A moment bootstrap for the Hubbard model with correlated hopping on a two-dimensional net with 10-rings and four sites per cell at n = 13/8

Spin-½ electrons move on an infinite two-dimensional lattice with sites A, B, C and D in each cell. Each cell's bonds, with the far end's cell offset in brackets, are of three types:
  α: A–C, B–D
  β: A–D
  γ: B–C(1,0), B–C(0,1)
Coordination numbers are 2 for A and D, and 3 for B and C.

  H = Σ_bonds [−t T_ij + κ(X_ij + X_ji)] + Σ_sites U d_i,

with T_ij = Σ_σ (c†_iσ c_jσ + h.c.), n_i = n_i↑ + n_i↓, d_i = n_i↑ n_i↓ and X_ij = Σ_σ (c†_iσ c_jσ + h.c.) n_i,−σ. Here t = 1, κ = −0.5 and U = 2. There are n = 13/8 electrons per site, or 13/2 per cell, and e is the ground-state energy per site. Which families of operators raise the lower bound on e most?

Bounds on e are rounded outwards (lower ones down, upper ones up). Gaps and percentages come from the rounded bounds.

For any operators O_a, the matrix ⟨O_a† O_b⟩ is positive semidefinite. The expectation values (moments) of a ground state averaged over the symmetries of H obey this. So the least energy of all symmetric moments that do, and that have the given density, is a lower bound, which a sum of squares certifies. Sites are named by position, so B10 is site B of cell (1,0). The equations of motion
  [c↑(A00), H] = 2 n↓(A00) c↑(A00) − [c↑(C00) + c↑(D00)] − 0.5 n↓(C00) c↑(C00) − 0.5 n↓(D00) c↑(D00) − 0.5 [c†↓(C00) + c†↓(D00)] c↓(A00) c↑(A00) − 0.25 n(A00) [c↑(C00) + c↑(D00)] + 0.5(S(A00)·σ [c(C00) + c(D00)])↑,
  [c↑(B00), H] = 2 n↓(B00) c↑(B00) − [c↑(D00) + c↑(C01) + c↑(C10)] − 0.5 n↓(D00) c↑(D00) − 0.5 n↓(C01) c↑(C01) − 0.5 n↓(C10) c↑(C10) − 0.5 [c†↓(D00) + c†↓(C01) + c†↓(C10)] c↓(B00) c↑(B00) − 0.25 n(B00) [c↑(D00) + c↑(C01) + c↑(C10)] + 0.5(S(B00)·σ [c(D00) + c(C01) + c(C10)])↑
suggest which O to try, with S_i the spin at i and σ the Pauli matrices.

Positive density matrices on single bonds, kept throughout, give e ≥ −0.7072. At that optimum the amplitudes g = ⟨c†_i↑ c_j↑⟩ around site B have Σg² = 0.177² + 2 × 0.250² ≈ 0.156, within Pauli's limit ⟨n↑⟩(1 − ⟨n↑⟩) = 0.750 × 0.250 ≈ 0.188. Operators are taken from windows: those of radius 0 to 2, counted in bonds, around the sites A00 C00 hold 2, 5 and 10 sites. Taking as O every c_i and c†_i in the largest window gives −0.4810. That optimum has Σg² = 0.161² + 2 × 0.212² ≈ 0.116. The site is empty, spin up, spin down or doubly occupied with probabilities 0.005, 0.249, 0.249 and 0.497, for which Cauchy–Schwarz allows 0.249(√0.005 + √0.497)² ≈ 0.150. Adding b_iσ = (2n_i,−σ − 1)c_iσ gives −0.3637. With windows of radius 0, 1 and 2 this bound is −0.7072, −0.5550 and −0.3637.

Upper bounds come from trial states. Uncorrelated sites, filled at random so as to minimize just the on-site terms, have energy 1.25. A Hartree–Fock state in a doubled cell (local spins up to 0.11, hardly any net spin) gives e ≤ −0.1521. Separate strips holding 19/20 of the bonds, in matrix-product states of bond dimension 120, give e ≤ −0.1292. A gap is the distance from a lower bound to −0.1521, relative to the energy 1.25 + 0.1521 = 1.4021 gained over the uncorrelated sites.

Each round now tries every remaining family and keeps the best. One-site operators fill the window of radius 2, and the others that of radius 1, which has 4 bonds. Here a pair i, j is a bond; a triple i, j, k is any three connected sites; l is two bonds from i; ñ_i = n_i − 1. Adjoints and all spin components are included. The 3-site ρ is the density matrix of the sites A00 B00 D00, B00 D00 C01 and B00 C01 C10. A ground state also has ⟨[H, O]⟩ = 0, which is tried for number-conserving O of low degree whose equation needs no new moments. Each entry is the rise of the rounded lower bound, in percent of the distance 0.2116 from −0.3637 to the upper bound, and 0 stands for anything under 0.05.
family | new moments at first | round 1 | round 2 | round 3 | round 4 | round 5
{n_i, n_i², S_i, c†_i c_j} | 131 | 0 | 0.3 | 0.5 | 0 | 0
{c_i c_i, c_i c_j} | 39 | 0 | 0 | 0.1 | 0 | 0
ñ_i c_j | 76 | 21.1 | 0.8 | 1.8 | kept | kept
S_i c_j | 80 | 38.0 | kept | kept | kept | kept
c†_i c_j c_j | 74 | 0.4 | 1.0 | 1.5 | 0.3 | kept
S_i S_j | 9 | 0 | 0 | 0 | 0 | 0
c†_i c_j c_k | 271 | 12.8 | 2.6 | kept | kept | kept
ñ_i ñ_j c_k | 243 | 0 | 0 | 1.0 | 0.1 | 0.1
c†_i c_l | 21 | 0 | 0 | 0 | 0 | 0
S_i S_l | 13 | 0 | 0 | 0 | 0 | 0
3-site ρ | 195 | 0.5 | 1.5 | 1.6 | 0.1 | 0
⟨[H, O]⟩ = 0 | 0 | no equations | no equations | 0.1 | 0.1 | 0.3
Once c†_i c_j c_k is in, the gain from ñ_i ñ_j c_k grows from 0% to 1.0%. Once c†_i c_j c_k is in, the gain from ñ_i c_j grows from 0.8% to 1.8%. Most of what ñ_i c_j offered in round 1 is also supplied by S_i c_j. Most of what c†_i c_j c_k offered in round 1 is also supplied by S_i c_j.

In the ladder each row adds to those above it. The last columns are some uncertified means at one optimum. Sums and limits use their unrounded values.
added | moments | largest matrix | seconds for this solve alone | lower bound | gap | d_i on A and D | d_i on B and C | T_ij on γ | X_ij on γ | S_i·S_j on γ | Σg² | its Cauchy–Schwarz limit
bonds only | 30 | 4 | <0.1 | −0.7072 | 40% | 0.750 | 0.500 | 1.000 | 1.000 | 0.000 | 0.156 | 0.125
c_i | 46 | 10 | <0.1 | −0.4810 | 23% | 0.759 | 0.497 | 0.850 | 0.888 | −0.027 | 0.116 | 0.150
b_i | 87 | 20 | <0.1 | −0.3637 | 15% | 0.699 | 0.552 | 0.692 | 0.685 | −0.080 | 0.087 | 0.133
S_i c_j | 167 | 28 | 0.1 | −0.2832 | 9.4% | 0.693 | 0.580 | 0.694 | 0.604 | −0.034 | 0.087 | 0.162
c†_i c_j c_k | 470 | 52 | 0.5 | −0.2776 | 9.0% | 0.695 | 0.580 | 0.701 | 0.604 | −0.040 | 0.088 | 0.163
ñ_i c_j | 536 | 60 | 0.8 | −0.2738 | 8.7% | 0.696 | 0.580 | 0.702 | 0.601 | −0.043 | 0.089 | 0.163
c†_i c_j c_j | 610 | 68 | 0.9 | −0.2731 | 8.6% | 0.696 | 0.580 | 0.702 | 0.600 | −0.042 | 0.089 | 0.163
⟨[H, O]⟩ = 0 | 610 | 68 | 1 | −0.2724 | 8.6% | 0.703 | 0.575 | 0.711 | 0.604 | −0.042 | 0.090 | 0.166
all the others at once | 1156 | 80 | 3 | −0.2720 | 8.6% | 0.703 | 0.575 | 0.711 | 0.604 | −0.042 | 0.090 | 0.166

From the bound −0.2724 after round 5, leaving out c_i costs 0.1055; c†_i c_j c_k costs 0.0071; S_i c_j costs 0.0065; b_i costs 0.0055; ñ_i c_j costs 0.0018; c†_i c_j c_j costs 0.0011; ⟨[H, O]⟩ = 0 costs 0.0007.

The gap 0.1199 of the best bound splits among the terms of H by the difference of their uncertified means:
term | coefficient per site | mean in the bound | in the best trial state | part of the gap
d_i on A and D | 1 | 0.70282 | 0.69649 | −0.006
d_i on B and C | 1 | 0.57488 | 0.61255 | 0.038
T_ij on α bonds | −0.5 | 0.66035 | 0.63340 | 0.013
X_ij on α bonds with i on A and D | −0.25 | 0.61606 | 0.56225 | 0.013
X_ij on α bonds with i on B and C | −0.25 | 0.57084 | 0.50795 | 0.016
T_ij on β bonds | −0.25 | 0.54423 | 0.55536 | −0.003
X_ij on β bonds | −0.25 | 0.51579 | 0.50928 | 0.002
T_ij on γ bonds | −0.5 | 0.71108 | 0.68485 | 0.013
X_ij on γ bonds | −0.5 | 0.60431 | 0.53675 | 0.034

Result: −0.2720 ≤ e ≤ −0.1521, a gap of 8.6%.